A particle in a polyomino of 14 squares with one partition

A B C D ·
E F G H I
J K L M N

A to N are unit squares. A wall of zero thickness stands between L and M. Bound the lowest eigenvalue λ of the continuum −∇² in the lettered region, with ψ = 0 on its walls. Where is the coarse lower bound's slack?

Bounds are rounded outwards (lower ones down, upper ones up). Gaps come from the printed bounds.

Enlarging the region lowers λ, so the enclosing 5×3 box gives λ ≥ π²(1/25 + 1/9) ≥ 1.491. Rounding it into a disc of the same area 14 also lowers it (Faber–Krahn), so λ ≥ 2.4048²π/14 ≥ 1.297. Along a wall-to-wall chord of length ℓ, the kinetic energy is at least π²/ℓ² per unit probability. Summed over the axis-parallel chords through a point, 1/ℓ² is 1/25 + 1/9 = 34/225 in E, F, G and H; 1/16 + 1/9 = 25/144 in A, B, C and D; 1/9 + 1/9 = 2/9 in J, K and L; 1/25 + 1/4 = 29/100 in I; 1/9 + 1/4 = 13/36 in M; 1/4 + 1/4 = 1/2 in N. So λ ≥ 34π²/225 ≥ 1.491.

The inscribed 3×3 rectangle ABCEFGJKL gives λ ≤ 2π²/9 ≤ 2.194. A better trial state mixes the normalized ground states of two rectangles, each extended by zero: u₁ on ABCEFGJKL (3×3, level 2.194) and u₂ on ABCDEFGH (4×2, level 3.085). Where they overlap, (∫uᵢuⱼ, ∫∇uᵢ·∇uⱼ) is (0.722, 1.24) for u₁u₂. These are rounded to the safe side, and ψ = 10u₁ + 3u₂ has ∫ψ² ≥ 152.32 and ∫|∇ψ|² ≤ 321.565, so λ ≤ 2.112.

Hersch's method gives each shared edge its own number p, and adds p∫ψ² over that edge to the energy on one side and −p∫ψ² on the other, which changes nothing in total. Each square then separates into intervals with these Robin coefficients at their ends (∞ at walls), and λ is at least the lowest square's level. The table gives each interval's two coefficients and its ground state, with rounded constants and coordinates measured within the square, and adds up the exact levels, each rounded down.

square | x ends: ground state | y ends: ground state | level ≥
A | (∞, −0.75): sin(0.845x) | (−0.61, ∞): sin(1.04(1−y)) | 0.713 + 1.082 = 1.795
B | (0.75, −0.01): cos(0.763x − 0.78) | (−0.56, ∞): sin(1.10(1−y)) | 0.582 + 1.209 = 1.791
C | (0.01, 0.57): cos(0.699x − 0.014) | (−0.52, ∞): sin(1.14(1−y)) | 0.488 + 1.309 = 1.797
D | (−0.57, ∞): sin(1.09(1−x)) | (−0.78, ∞): sin(0.795(1−y)) | 1.184 + 0.631 = 1.815
E | (∞, −0.76): sin(0.828x) | (0.62, 0.61): cos(1.06y − 0.53) | 0.686 + 1.113 = 1.799
F | (0.76, 0.11): cos(0.855x − 0.73) | (0.61, 0.56): cos(1.03y − 0.53) | 0.730 + 1.063 = 1.793
G | (−0.11, 0.65): cos(0.629x + 0.17) | (1.14, 0.52): cos(1.18y − 0.77) | 0.395 + 1.396 = 1.791
H | (−0.65, 1.44): sinh(0.340(1−x) + 0.24) | (1.64, 0.78): cos(1.38y − 0.87) | −0.116 + 1.913 = 1.797
I | (−1.44, ∞): sinh(1.20(1−x)) | (0.42, ∞): sin(1.80(1−y)) | −1.442 + 3.240 = 1.798
J | (∞, −0.74): sin(0.861x) | (∞, −0.62): sin(1.03y) | 0.740 + 1.057 = 1.797
K | (0.74, 0.11): cos(0.847x − 0.72) | (∞, −0.61): sin(1.04y) | 0.717 + 1.082 = 1.799
L | (−0.11, ∞): sin(1.50(1−x)) | (∞, −1.14): sinh(0.657y) | 2.242 − 0.432 = 1.810
M | (∞, 0.91): sin(2.00x) | (∞, −1.64): sinh(1.48y) | 3.992 − 2.184 = 1.808
N | (−0.91, ∞): sin(0.515(1−x)) | (∞, −0.42): sin(1.25y) | 0.265 + 1.551 = 1.816

Hence λ ≥ 1.791, set by B and G. Subdividing tightens this. Each row below uses the optimal p on its grid for the lower bound, and Rayleigh–Ritz with piecewise biquadratic functions for the upper one. Graded parts grow as 1:3:5:… from both ends.

parts per side | numbers p | functions | lower | upper | gap/upper | time
1 | 19 | 39 | 1.796 | 1.924 | 6.7% | 7 ms
2 equal | 94 | 189 | 1.838 | 1.908 | 3.7% | 20 ms
4 equal | 412 | 825 | 1.864 | 1.901 | 1.9% | 50 ms
8 equal | 1720 | 3441 | 1.878 | 1.897 | 1.0% | 0.2 s
8 graded | 1720 | 3441 | 1.8861 | 1.8944 | 0.44% | 0.2 s
16 graded | 7024 | 14049 | 1.8911 | 1.8937 | 0.14% | 0.8 s

The certificate's 1.791 closes 74% of the gap between the chords' 1.491 and the upper bound 1.8937.

With undivided squares, the best p makes all 14 levels equal, and their Lagrange multipliers act as probabilities. On the best trial state the 14 inequalities have a total slack of 1.8937 − 1.796 ≈ 0.098. The shares, uncertified, are:

square | multiplier | trial probability | slack
F | 25.5% | 29.1% | 1.5%
G | 22.9% | 20.8% | 45.4%
B | 8.6% | 10.0% | 0.6%
K | 8.0% | 8.6% | 1.5%
C | 8.9% | 8.6% | 2.2%
E | 6.1% | 7.4% | 0.1%
H | 7.4% | 4.2% | 28.2%
L | 4.3% | 4.1% | 9.5%
A | 2.0% | 2.4% | <0.1%
J | 1.9% | 2.3% | <0.1%
D | 2.4% | 1.8% | 1.6%
M | 0.9% | 0.3% | 7.5%
I | 0.6% | 0.3% | 1.8%
N | 0.5% | 0.1% | 0.1%